A waveguide of width 3 with four bulges

x | 0 | 3 | 9 | 11 | 13 | 14 | 17 | 21 | 25 | 29 | 32 | 33 | 35
ceiling | 3 | 2 | 3 | 3 | 4 | 3 | 4 | 3 | 4 | 3 | 4 | 4 | 3
floor | 0 | 1 | 0 | 0 | −1 | 0 | −1 | 0 | −1 | 0 | −1 | −1 | 0

Two hard walls run straight between these heights, and level beyond them. Bound the eigenvalues λₙ of −∇² below the continuum.

Bounds are rounded outwards (lower ones down, upper ones up), and all levels with the potential V are rounded down. Gaps and percentages come from the printed numbers.

The continuum's edge is π²/9 = 1.096623. A cross-section of width w costs at least V = π²/w², so the lowest level of −f″ + Vf is a lower bound. Trial states f(x) times the local transverse ground state instead see W = V + (π²(a² + ab + b²)/3 + (a − b)²/4)/w², where a and b are the floor's and ceiling's slopes. So every level of −f″ + Wf is an upper bound (Born–Huang).

x | w | a, b | Ww²
0 to 3 | 3 to 1 | 1/3, −1/3 | 28π²/27 + 1/9 = 10.35
3 to 9 | 1 to 3 | −1/6, 1/6 | 109π²/108 + 1/36 = 9.989
9 to 11 | 3 | 0, 0 | π² = 9.870
11 to 13 | 3 to 5 | −1/2, 1/2 | 13π²/12 + 1/4 = 10.94
13 to 14 | 5 to 3 | 1, −1 | 4π²/3 + 1 = 14.16
14 to 17 | 3 to 5 | −1/3, 1/3 | 28π²/27 + 1/9 = 10.35
17 to 21 | 5 to 3 | 1/4, −1/4 | 49π²/48 + 1/16 = 10.14
21 to 25 | 3 to 5 | −1/4, 1/4 | 49π²/48 + 1/16 = 10.14
25 to 29 | 5 to 3 | 1/4, −1/4 | 49π²/48 + 1/16 = 10.14
29 to 32 | 3 to 5 | −1/3, 1/3 | 28π²/27 + 1/9 = 10.35
32 to 33 | 5 | 0, 0 | π² = 9.870
33 to 35 | 5 to 3 | 1/2, −1/2 | 13π²/12 + 1/4 = 10.94

At the energy edge − κ², the solution that decays on the left starts with f′/f = κ. By Sturm, a level lies lower exactly if f has a node or ends with f′/f < −κ. In unit steps, integrate with each step's least V at κ = 0.75, and with its largest W at κ = 0.61. The integration carries unrounded values.

to x | w there | least V | f′/f | largest W | f′/f
1 | 7/3 | 1.097 | 0.750 | 1.900 | 1.017
2 | 5/3 | 1.813 | 1.084 | 3.725 | 1.704
3 | 1 | 3.553 | 1.713 | 10.346 | 3.098
4 | 4/3 | 5.552 | 2.233 | 9.989 | 3.044
5 | 5/3 | 3.553 | 1.751 | 5.619 | 2.221
6 | 2 | 2.467 | 1.410 | 3.596 | 1.710
7 | 7/3 | 1.813 | 1.157 | 2.497 | 1.355
8 | 8/3 | 1.388 | 0.957 | 1.835 | 1.086
9 | 3 | 1.097 | 0.792 | 1.405 | 0.869
10 | 3 | 1.097 | 0.759 | 1.097 | 0.677
11 | 3 | 1.097 | 0.752 | 1.097 | 0.629
12 | 4 | 0.617 | 0.481 | 1.216 | 0.682
13 | 5 | 0.395 | 0.222 | 0.684 | 0.379
14 | 3 | 0.395 | 0.062 | 1.573 | 0.807
15 | 11/3 | 0.734 | 0.236 | 1.150 | 0.691
16 | 13/3 | 0.526 | 0.184 | 0.770 | 0.437
17 | 5 | 0.395 | 0.031 | 0.551 | 0.173
18 | 9/2 | 0.395 | −0.111 | 0.501 | −0.059
19 | 4 | 0.487 | −0.179 | 0.634 | −0.162
20 | 7/2 | 0.617 | −0.119 | 0.828 | −0.074
21 | 3 | 0.806 | 0.147 | 1.126 | 0.301
22 | 7/2 | 0.806 | 0.349 | 1.126 | 0.519
23 | 4 | 0.617 | 0.321 | 0.828 | 0.412
24 | 9/2 | 0.487 | 0.206 | 0.634 | 0.223
25 | 5 | 0.395 | 0.049 | 0.501 | −0.015
26 | 9/2 | 0.395 | −0.092 | 0.501 | −0.262
27 | 4 | 0.487 | −0.154 | 0.634 | −0.487
28 | 7/2 | 0.617 | −0.087 | 0.828 | −0.734
29 | 3 | 0.806 | 0.177 | 1.126 | −1.077
30 | 11/3 | 0.734 | 0.313 | 1.150 | −13.2
31 | 13/3 | 0.526 | 0.231 | 0.770 | node
32 | 5 | 0.395 | 0.069 | 0.551 | –
33 | 5 | 0.395 | −0.072 | 0.395 | –
34 | 4 | 0.395 | −0.237 | 0.684 | –
35 | 3 | 0.617 | −0.203 | 1.216 | –

The first ends above −0.75 with no node, so no level is below 0.5341. The second has a node, so λ₁ ≤ 0.7246. These and finer steps give these levels, where with V only the first is a bound:

step | levels with V | with W
1 | 0.5446, 0.5650, 0.6110, 0.7503, 0.9031, 1.0417 | 0.7171, 0.7752, 0.7901
1/4 | 0.5966, 0.6236, 0.6543, 0.8369, 0.9767 | 0.6528, 0.6974, 0.7165, 0.9981, 1.0657
1/32 | 0.6125, 0.6426, 0.6693, 0.8687, 0.9997 | 0.6361, 0.6776, 0.6989, 0.9578, 1.0381

Cutting off a lead 1.5 widths down with a Robin wall of coefficient κ leaves a tail that costs at least its threshold minus κ². So λₙ is at least the smaller of that and the cut region's n-th level, which finite elements bound by Lehmann–Goerisch. The same functions, with tails that decay at the rate κ, give upper bounds. Binding is the edge minus the upper bound.

n | κ | lower | upper | binding/edge | gap/binding
1 | 0.6828 | 0.630198 | 0.630200 | 42.5% | 0.00043%
2 | 0.6551 | 0.667294 | 0.667296 | 39.1% | 0.00047%
3 | 0.637 | 0.690698 | 0.690699 | 37.0% | 0.00025%
4 | 0.4193 | 0.920707 | 0.920717 | 16.0% | 0.0057%
5 | 0.2679 | 1.02478 | 1.02480 | 6.55% | 0.028%

Neumann cuts at x = 0 and 35 leave level 6 at or above 1.156, so exactly five levels lie below the edge. Of the binding energies of the first five, in steps of 1/32, V gives 104%, 106%, 105%, 130% and 135%, and W gives 99%, 98%, 98%, 79% and 81%.